Anticommutation bounds for Ising bonds with mixed axes on a 12-site fragment of the face-centred cubic lattice

With Pauli matrices X, Y, Z on 12 sites, H is the sum of
2XᵢXⱼ on i–j = 4–5, 5–8, 8–9
2ZᵢZⱼ on i–j = 2–3, 2–4, 3–4, 4–7, 6–9, 9–10, 9–11, 10–11
3YᵢYⱼ on i–j = 1–2, 1–3, 2–5, 3–5, 8–10, 8–11, 10–12, 11–12
Bound its lowest eigenvalue E₀.

Bounds, including those on the stars' eigenvalues, are rounded outwards (lower ones down, upper ones up). Percentages come from the printed bounds.

The 19 terms alone give E₀ ≥ −11×2 − 8×3 = −46. If strings P anticommute in pairs, (Σ cP)² = Σ c². Split H into such groups, and add up their minima:
  2X₄X₅ + 2Z₂Z₄ + 3Y₂Y₅ ≥ −√17
  2X₅X₈ + 3Y₃Y₅ ≥ −√13
  2X₈X₉ + 2Z₉Z₁₁ + 3Y₈Y₁₁ ≥ −√17
  2Z₂Z₃ + 3Y₁Y₂ ≥ −√13
  2Z₃Z₄ + 3Y₁Y₃ ≥ −√13
  2Z₄Z₇ ≥ −2
  2Z₆Z₉ ≥ −2
  2Z₉Z₁₀ + 3Y₈Y₁₀ ≥ −√13
  2Z₁₀Z₁₁ + 3Y₁₁Y₁₂ ≥ −√13
  3Y₁₀Y₁₂ ≥ −3
So E₀ ≥ −2×√17 − 5×√13 − 2×2 − 3 ≥ −33.274.

Halving some terms between two groups does better:
  X₄X₅ + 2Z₂Z₄ + 3Y₂Y₅ ≥ −√14
  X₄X₅ + 2Z₃Z₄ + 3Y₃Y₅ ≥ −√14
  2X₅X₈ + 3Y₈Y₁₁ ≥ −√13
  X₈X₉ + 2Z₆Z₉ ≥ −√5
  X₈X₉ + 2Z₉Z₁₀ + 3Y₈Y₁₀ ≥ −√14
  Z₂Z₃ + 3Y₁Y₂ ≥ −√10
  Z₂Z₃ + 3Y₁Y₃ ≥ −√10
  2Z₄Z₇ ≥ −2
  2Z₉Z₁₁ + 3Y₁₁Y₁₂ ≥ −√13
  2Z₁₀Z₁₁ + 3Y₁₀Y₁₂ ≥ −√13
So E₀ ≥ −3×√14 − 3×√13 − √5 − 2×√10 − 2 ≥ −32.603.

Or split H into stars, each with half of each of one site's bonds. Their lowest eigenvalues are at least −3 for {1,12}, −3.606 for {2,3,5,8,10,11}, −3.163 for {4,9} and −1 for {6,7}, so E₀ ≥ −35.962.

From above, take a stabilizer state with Z₄Z₇ = Z₆Z₉ = Y₁Y₂ = Y₁Y₃ = Y₂Y₅ = Y₈Y₁₀ = Y₈Y₁₁ = Y₁₀Y₁₂ = −1. Then Y₃Y₅ = Y₁Y₂·Y₁Y₃·Y₂Y₅ = −1 and Y₁₁Y₁₂ = Y₈Y₁₀·Y₈Y₁₁·Y₁₀Y₁₂ = −1. The other 9 terms average 0, as each anticommutes with one of these (X₄X₅ with Z₄Z₇, X₅X₈ with Y₂Y₅, X₈X₉ with Z₆Z₉, Z₂Z₃ with Y₁Y₂, Z₂Z₄ with Y₁Y₂, Z₃Z₄ with Y₁Y₃, Z₉Z₁₀ with Y₈Y₁₀, Z₉Z₁₁ with Y₈Y₁₁, …). So E₀ ≤ −8×3 − 2×2 = −28.

A Lanczos vector on 4096 states certifies E₀ ≤ −29.93085. Relative to that upper bound, the groups are 8.9% off, the stars 20% and the stabilizer state 6.5%. A moment bound minimizes ⟨H⟩ requiring only ⟨O†O⟩ ≥ 0, for O in the span of 1 and:
  the 36 single Paulis (13 moments after symmetry): E₀ ≥ −40.001, 34% off
  the 19 terms, knowing only which anticommute (Lovász): E₀ ≥ −32.338, 8.0% off
  the terms, with their true products (44 moments): E₀ ≥ −30.663, 2.4% off
  + all strings on a site or bond (88 moments, 0.1 s): E₀ ≥ −30.174, 0.81% off
  + products of touching terms (164 moments, 0.2 s): E₀ ≥ −29.9342, 0.011% off
  + products of any two terms (451 moments, 2 s): E₀ ≥ −29.9309, <0.001% off

Uncertified means of each type of term:
term | Lovász | last relaxation | a ground state
XX | −0.363 | −0.222 | −0.222
ZZ | −0.607 | −0.379 | −0.379
YY | −0.852 | −0.939 | −0.939